Delsarte–Yudin bounds for 6 axes on ℝP² with the soft-core repulsion 1/(1 + (r/0.8)³)

N = 6 undirected axes in ℝ³ act as classical particles. Two at an angle θ have the distance r = sin θ. The energy E sums 1/(1 + (r/0.8)³) over all 15 pairs, and E₀ is its minimum. Particles may coincide.

Bounds, including those on the energy's second difference in N, are rounded outwards (lower ones down, upper ones up). Gaps and the slack on the trial come from the printed bounds.

Write 1/(1 + (r/0.8)³) as f(t), with t = cos²θ. The zonal polynomials of ℝP² are P₁ = (3t − 1)/2, P₂ = (35t² − 30t + 3)/8, P₃ = (231t³ − 315t² + 105t − 5)/16, P₄ = (6435t⁴ − 12012t³ + 6930t² − 1260t + 35)/128, P₅ = (46189t⁵ − 109395t⁴ + 90090t³ − 30030t² + 3465t − 63)/256, … By the addition theorem, each structure factor S_k = 1 + (1/3) Σ_pairs P_k(t) is a sum of squares. For h = Σ c_k P_k,
E = 18 c₀ − 3 h(1) + Σ_pairs (f − h) + 3 Σ_(k≥1) c_k S_k,
so E₀ ≥ 18 c₀ − 3 h(1) if h ≤ f and c₁, c₂, … ≥ 0. Numerically f = 0.522 + 0.433 P₁ + 0.0868 P₂ − 0.0121 P₃ − 0.0165 P₄ − 0.00774 P₅ − 0.00280 P₆ + … The negative P₃ term rules out h = f.

Linear programs find h, and interval arithmetic proves h ≤ f. The dual optimum (uncertified) gives a particle w partners at each contact point t, and its first negative S_k shows the least degree worth trying next.
degree | t (w) with w ≥ 0.01 | f(t) | lower bound | next S_k ≤ −0.002 (k ≤ 30) | seconds
1 | 0.2 (5) | 0.417 | 6.2564063 | – | 0.05

The best of 300 descents has, numerically, the point group Ih, the same distances around every particle and the Delaunay coordinations 5 (×6). Its pairs lie at t = 1/5 (×15), where f = 0.4171. Its S_k start 0, 0, 2.6, 0, 0.79, 2.1. Its verified energy gives 6.2564063 ≤ E₀ ≤ 6.2564064. Random positions average 7.828, so the correlation energy (the amount that the upper bound saves) is 1.572. Relative to the correlation energy, the gap is under 0.0001% at degree 1.

A short certificate is exactly
h = 0.47787 + 0.3039 P₁,
with h ≤ f proved on 8 subintervals. It has h(1) = 0.78177 against f(1) = 1, so E₀ ≥ 6.2563500. Its slack on the trial is 5.64×10⁻⁵. From unrounded values, the S_k supply under 0.1% of that. The table shares out the rest, assigning the trial's pairs to the nearest local minimum of f − h.
t | P₁ | f | h | pairs | share of slack
0.2 | −0.2 | 0.41709 | 0.41709 | 15 | over 99.9%
1 | 1 | 1.00000 | 0.78177 | 0 | 0%

The same h gives E₀ ≥ 0.238935N² − 0.390885N for every N.
N | lower | upper
4 | 2.2594 | 2.2755
5 | 4.0189 | 4.0643
6 | 6.2563500 | 6.2564064
7 | 8.971 | 9.108
8 | 12.164 | 12.511
With the best bounds for 6, this puts E₀(7) − 2E₀(6) + E₀(5) between 0.47 and 0.66.